Certifying the spin gap of a C₁₂H₁₂ hydrocarbon with one square in the Pariser–Parr–Pople model

The molecule is C₁₂H₁₂, with the SMILES C=CC(=C)C(=C)C1=CC(C=C)=C1. Its 12 carbons, numbered in that order, have one π orbital each, and the 12 bonds are 1–2–3–4, 5–6, 7–8–9–10–11, 3–5, 5–7, 7–12 and 9–12. The Hamiltonian is H = −Σ tᵢⱼhᵢⱼ + U Σ nᵢ↑nᵢ↓ + Σ Vᵢⱼ(nᵢ − 1)(nⱼ − 1), where hᵢⱼ = Σσ (c†ᵢσ cⱼσ + h.c.) hops along a bond. The hopping tᵢⱼ is 2.6 eV on 1–2, 3–4, 5–6 and 10–11, 2.2 eV on 2–3, 3–5, 5–7 and 9–10, and 2.4 eV on the other bonds, with U = 11.13 eV. The geometry is idealized as flat, with bonds of 1.4 Å, regular rings, radial bonds from the rings and 120° angles in the chains; 1–2–3–5, 2–3–5–7, 3–5–7–8 and 12–9–10–11 are trans. The last sum has each pair of atoms once. At r Å apart, Vᵢⱼ is the Mataga–Nishimoto form U/(1 + Ur/14.4) rounded to 0.01 eV, which at the shortest distances gives 5.35 eV at 1.40 Å, 4.40 eV at 1.98 Å and 3.87 eV at 2.425 Å.

For 12 π electrons in this finite lattice model, E(S) is the lowest energy with total spin S. Which spin lies lowest, and by how much?

Bounds are rounded outwards (lower ones down, upper ones up). Gaps and ratios come from the rounded numbers.

The Hückel levels are ±5.565, ±4.527, ±3.163, ±2.385, ±1.512 and 0 (twice) eV, so 12 free electrons leave an open shell, with two in the two orbitals at 0 eV. Atoms 1, 3, 6, 7, 9 and 11 form one sublattice, against six in the other, so Ovchinnikov's rule suggests S = 0. The table has the first four of the seven possible spins.

S | multiplets | free electrons | E(S) ≤ (Lanczos vector)
0 | 226,512 | −34.30 | −21.276
1 | 382,239 | −34.30 | −20.854
2 | 196,625 | −31.28 | −18.839
3 | 44,044 | −26.51 | −15.823

The trial states suggest Δ = E(1) − E(0) ≈ 0.422 eV, but a positive lower bound on Δ needs a lower bound on E(1) above −21.276 eV. We minimize ⟨H⟩ over moments for which ⟨A†B⟩ is a positive semidefinite matrix, and verify the dual solution in interval arithmetic. The sector enters as ⟨A†Z⟩ = 0 for Z = Σnᵢ − 12 and the total Sᶻ − S and S⁺, which annihilate a multiplet's top state. Moments are averaged over particle–hole conjugation. Rung 0 draws A and B from 1, cᵢσ, nᵢ, nᵢ↑nᵢ↓, cᵢ↑cᵢ↓ and the spins Sᵢ, and each later rung adds a family, all together with adjoints, spin-rotated images and i ↔ j.

rung | added | moments | seconds | E(0) ≥ | E(1) ≥ | Δ ≥ | Δ ≤
0 | – | 312 and 552 | 0.5 | −34.304 | −34.304 | −13.028 | 13.450
1 | nᵢ↓cᵢ↑ on the 12 atoms | 408 and 750 | 0.7 | −24.618 | −24.052 | −2.776 | 3.764
2 | c†ᵢσ cⱼσ′ and cᵢσ cⱼσ′ on the 12 bonds | 870 and 1855 | 6.6 | −23.079 | −22.272 | −0.996 | 2.225
3 | Sᶻᵢcⱼ↑ + S⁻ᵢcⱼ↓ on the 12 bonds | 1210 and 2535 | 13 | −21.917 | −21.523 | −0.247 | 1.063
4 | nᵢcⱼ↑ on the 12 bonds | 1750 and 3629 | 34 | −21.820 | −21.376 | −0.100 | 0.966

No rung proves Δ > 0: the last leaves 0.522 eV between the bounds on E(1), which is 1.2 times the expected gap. The differences of each rung's two lower bounds, 0.566, 0.807, 0.394 and 0.444 eV from rung 1 on, are only estimates. At rung 2, a rotation-invariant mixture with only ⟨S²⟩ ≥ 2 has 870 moments and gives E(1) ≥ −23.028 eV, a loss of 0.756 eV. Keeping Sᶻ = 1 but dropping the condition on S⁺ gives −22.277 eV, a loss of 0.005 eV.

Some uncertified moments at rung 4, beside the trial states', are:

moment | S = 0, optimum | S = 0, trial | S = 1, optimum | S = 1, trial
⟨Sᶻ₁⟩ | 0.000 | 0.000 | 0.015 | 0.005
⟨Sᶻ₂⟩ | 0.000 | 0.000 | 0.0001 | −0.003
⟨Sᶻ₃⟩ | 0.000 | 0.000 | 0.011 | 0.011
⟨Sᶻ₄⟩ | 0.000 | 0.000 | 0.029 | −0.018
⟨Sᶻ₅⟩ | 0.000 | 0.000 | −0.022 | −0.045
⟨Sᶻ₆⟩ | 0.000 | 0.000 | 0.148 | 0.124
⟨Sᶻ₇⟩ | 0.000 | 0.000 | 0.123 | 0.173
⟨Sᶻ₈⟩ | 0.000 | 0.000 | 0.242 | 0.253
⟨h₁₂⟩ | 1.643 | 1.663 | 1.620 | 1.663
⟨h₂₃⟩ | 0.649 | 0.608 | 0.676 | 0.608
⟨h₃₄⟩ | 1.541 | 1.582 | 1.488 | 1.581
⟨h₃₅⟩ | 0.644 | 0.574 | 0.675 | 0.576
⟨h₅₆⟩ | 1.436 | 1.524 | 1.376 | 1.492
⟨h₅₇⟩ | 0.809 | 0.698 | 0.839 | 0.738
⟨h₇₈⟩ | 0.881 | 0.877 | 0.886 | 0.884
⟨h₇,₁₂⟩ | 0.886 | 0.879 | 0.888 | 0.883
electrons per orbital at −2.385 | 1.859 | 1.851 | 1.845 | 1.847
electrons per orbital at −1.512 | 1.802 | 1.808 | 1.747 | 1.806
electrons per orbital at 0.000 | 1.000 | 1.000 | 1.000 | 1.000
electrons per orbital at 1.512 | 0.198 | 0.192 | 0.253 | 0.194